Choosing moments to bound the energy of a seven-site cluster with 13 bonds in the Hubbard model

The seven sites have one orbital each, and the 13 bonds are 1–2–3–4–5–6, 1–6, 1–7, 2–6, 2–7, 3–5, 3–6, 3–7 and 4–7. The Hamiltonian is H = −t Σ hᵢⱼ + Σ εᵢnᵢ + U Σ nᵢ↑nᵢ↓, where hᵢⱼ = Σσ (c†ᵢσ cⱼσ + h.c.) hops along a bond. Here t = 1 and U = 8, so energies are in units of t. The site energy εᵢ is −1 on sites 6 and 7, and 0 elsewhere.

E₀ is the lowest energy of this finite lattice model with six electrons. Which of 11 families of constraints raise a lower bound on it most cheaply?

Bounds are rounded outwards (lower ones down, upper ones up), and in the table of candidates, shares between 1.5% and 2% are rounded down. Unless stated otherwise, gaps and percentages come from the printed numbers.

The one-electron levels are −4.181, −1.414, −1.306, 0.512, 1.231, 1.414 and 1.743, so six free electrons close a shell below a gap of 1.818, at a total of −13.80. With the interaction, the best determinant found, which breaks spin symmetry with |n↑ − n↓| up to 0.91, gives E₀ ≤ −6.130, and a Lanczos vector of spin 0 over 1225 determinants gives E₀ ≤ −7.546. Their difference, 1.416, serves as the correlation energy.

A ground state makes the matrix ⟨A†B⟩ positive semidefinite for A, B in any list of operators, and has ⟨A†(Σnᵢ − 6)⟩ = 0, so the least ⟨H⟩ under these conditions is a lower bound. The first list has 1, cᵢσ, nᵢ, nᵢ↑nᵢ↓, cᵢ↑cᵢ↓, the spins Sᵢ and their adjoints. Averaging over spin rotations and the symmetry (4↔5, 6↔7) leaves 99 unknown moments, and the bound is −13.412. No state has the optimal moments found. They make site 6 empty, single and double with probabilities p₀ = 0.000, p₁ = 1.000 and p₂ = 0.000, for which Cauchy–Schwarz limits √(⟨h₁₆⟩² + ⟨h₂₆⟩² + ⟨h₃₆⟩² + ⟨h₅₆⟩²) to √(8p₁)(√p₀ + √p₂) = 0.00, yet they have √(0.740² + 0.841² + 0.617² + 1.179²) = 1.74.

At site 1 the equations of motion are
  [c₁↑, H] = −c₂↑ − c₆↑ − c₇↑ + 8n₁↓c₁↑,
  [n₁↓c₁↑, H] = 8n₁↓c₁↑ − (n₁↓c₂↑ − S⁻₁c₂↓ + c†₂↓c₁↑c₁↓) − (n₁↓c₆↑ − S⁻₁c₆↓ + c†₆↓c₁↑c₁↓) − (n₁↓c₇↑ − S⁻₁c₇↓ + c†₇↓c₁↑c₁↓).
They suggest some of these 11 candidates, each taken together with adjoints, spin-rotated images and i ↔ j:
- Hubbard operators: nᵢ↓cᵢ↑ on the 7 sites
- singlet pairs: cᵢ↑cⱼ↓ − cᵢ↓cⱼ↑ on the 13 bonds
- triplet pairs: cᵢ↑cⱼ↑ on the 13 bonds
- spin-dressed electrons: Sᶻᵢcⱼ↑ + S⁻ᵢcⱼ↓ on the 13 bonds
- pair-dressed holes: c†ⱼ↓cᵢ↑cᵢ↓ on the 13 bonds
- spin twists: Sᵢ×Sⱼ on the 13 bonds
- distant spin dressings: Sᶻᵢcₖ↑ + S⁻ᵢcₖ↓ on the 8 pairs i, k two bonds apart
- distant pair dressings: c†ₖ↓cᵢ↑cᵢ↓ on the 8 pairs i, k two bonds apart
- two-site density matrices: ρ ⪰ 0 on the 13 bonds
- three-site density matrices: ρ ⪰ 0 on the 23 connected triples
- stationarity conditions: ⟨[H, A†B]⟩ = 0, true of any eigenstate, for A and B of the form cᵢ↑ or nᵢ↓cᵢ↑

Each round tries every candidate left. The table gives the share of the remaining gap that it closes, and in brackets the moments that it adds. Of those that close at least 2% and a third of the round's largest share, the best per added moment is kept. A row ends when its family is kept. We stop after six rounds. Figures for sets whose bounds aren't printed use unrounded values.

candidate | round 1 | round 2 | round 3 | round 4 | round 5 | round 6
Hubbard operators | 79% (37)
singlet pairs | 44% (93) | 0% (78) | 0% (78) | 0% (78) | 6% (29) | 5% (22)
triplet pairs | 0% (41) | 0% (41) | 0% (41) | 0% (41) | 0% (20) | 0% (20)
spin-dressed electrons | 0% (236) | 52% (259)
pair-dressed holes | 37% (211) | 4% (263) | 10% (402) | 12% (453)
spin twists | 0% (41) | 0% (41) | 1% (41) | 0% (41) | 0% (41) | 0% (41)
distant spin dressings | 0% (109) | 25% (136) | 42% (232)
distant pair dressings | 8% (99) | 9% (131) | 4% (246) | 4% (287) | 21% (242)
two-site density matrices | 37% (23) | 4% (0) | 1% (0) | 0.4% (0) | 3% (0) | 1% (0)
three-site density matrices | 64% (885) | 27% (848) | 19% (696) | 14% (662) | 19% (510) | 13% (476)
stationarity conditions | 0% (46) | 1% (35) | 1% (35) | 0.3% (35) | 1.6% (20) | 2% (11)

round | added | moments | largest block | seconds for the kept set | E₀ ≥ | gap/correlation energy
1 | Hubbard operators | 136 | 10 | 0.03 | −8.782 | 87%
2 | spin-dressed electrons | 395 | 25 | 0.2 | −8.140 | 42%
3 | distant spin dressings | 627 | 34 | 0.4 | −7.892 | 24%
4 | pair-dressed holes | 1080 | 49 | 0.9 | −7.850 | 21%
5 | distant pair dressings | 1322 | 58 | 1.8 | −7.786 | 17%
6 | singlet pairs | 1344 | 58 | 2.0 | −7.774 | 16%

The spin-dressed electrons work together with the Hubbard operators: they raise the bound by under 0.001 in round 1, but by 0.642 in round 2. Once the Hubbard operators are in, the gain from three-site density matrices falls from 3.779 to 0.339. Leaving one family out of the final set multiplies its gap by 4.0 (Hubbard operators), 3.4 (spin-dressed electrons), 1.96 (distant spin dressings), 1.46 (pair-dressed holes), 1.25 (distant pair dressings) and 1.05 (singlet pairs).

Here are some uncertified moments of the optima found, beside the symmetry-averaged trial state's. Spin correlations are left out where the energy needn't fix them yet.

moment | round 1 | round 2 | round 6 | trial state
⟨n₁⟩ | 0.839 | 0.888 | 0.871 | 0.860
⟨n₂⟩ | 0.818 | 0.791 | 0.806 | 0.819
⟨n₃⟩ | 0.745 | 0.757 | 0.753 | 0.746
⟨n₄⟩ | 0.834 | 0.858 | 0.857 | 0.857
⟨n₆⟩ | 0.965 | 0.924 | 0.929 | 0.931
⟨n₁↑n₁↓⟩ | 0.025 | 0.027 | 0.028 | 0.029
⟨n₂↑n₂↓⟩ | 0.032 | 0.029 | 0.030 | 0.032
⟨n₃↑n₃↓⟩ | 0.028 | 0.034 | 0.034 | 0.037
⟨n₄↑n₄↓⟩ | 0.030 | 0.031 | 0.032 | 0.034
⟨n₆↑n₆↓⟩ | 0.054 | 0.053 | 0.057 | 0.065
⟨h₁₂⟩ | 0.885 | 0.713 | 0.804 | 0.941
⟨h₁₆⟩ | 0.643 | 0.541 | 0.518 | 0.463
⟨h₂₃⟩ | 0.720 | 0.603 | 0.480 | 0.341
⟨h₂₆⟩ | 0.557 | 0.661 | 0.597 | 0.574
⟨h₃₄⟩ | 0.727 | 0.726 | 0.762 | 0.824
⟨S₁·S₂⟩ | – | −0.207 | −0.299 | −0.428
⟨S₁·S₆⟩ | – | −0.138 | −0.112 | −0.002
⟨S₂·S₃⟩ | – | −0.104 | −0.070 | −0.058
⟨S₂·S₆⟩ | – | −0.188 | −0.141 | −0.112

The mean occupations per one-electron orbital, each rounded on its own, are:

level | round 1 | round 2 | round 6 | trial state
−4.181 | 1.893 | 1.762 | 1.748 | 1.735
−1.414 | 1.325 | 1.402 | 1.404 | 1.498
−1.306 | 1.562 | 1.539 | 1.517 | 1.496
0.512 | 0.706 | 0.728 | 0.585 | 0.422
1.231 | 0.355 | 0.234 | 0.297 | 0.331
1.414 | 0.157 | 0.247 | 0.297 | 0.342
1.743 | 0.002 | 0.089 | 0.151 | 0.176

With the multipliers checked in interval arithmetic, the families kept give −7.774 ≤ E₀ ≤ −7.546. For other values of U, here is the bracket with the first list and Hubbard operators, and the share of it that one more family closes.

U | −8 | −2 | 1 | 2 | 4 | 16
E₀ ≤ | −30.821 | −17.022 | −12.453 | −11.280 | −9.464 | −6.263
E₀ ≥ | −31.419 | −17.193 | −12.511 | −11.513 | −10.202 | −7.491
singlet pairs | 0% | 0% | 0% | 0% | 0% | 0%
triplet pairs | 0% | 0% | 0% | 0% | 0% | 0%
spin-dressed electrons | 24% | 45% | 68% | 69% | 63% | 46%
pair-dressed holes | 30% | 23% | 19% | 14% | 7% | 4%
spin twists | 0% | 0% | 0% | 0% | 0% | 0%
distant spin dressings | 6% | 26% | 41% | 41% | 31% | 27%
distant pair dressings | 15% | 23% | 24% | 21% | 13% | 8%
two-site density matrices | 2% | 0.5% | 2% | 2% | 3% | 9%
three-site density matrices | 42% | 40% | 45% | 42% | 33% | 32%
stationarity conditions | 3% | 0.5% | 0.3% | 0.3% | 0.5% | 1%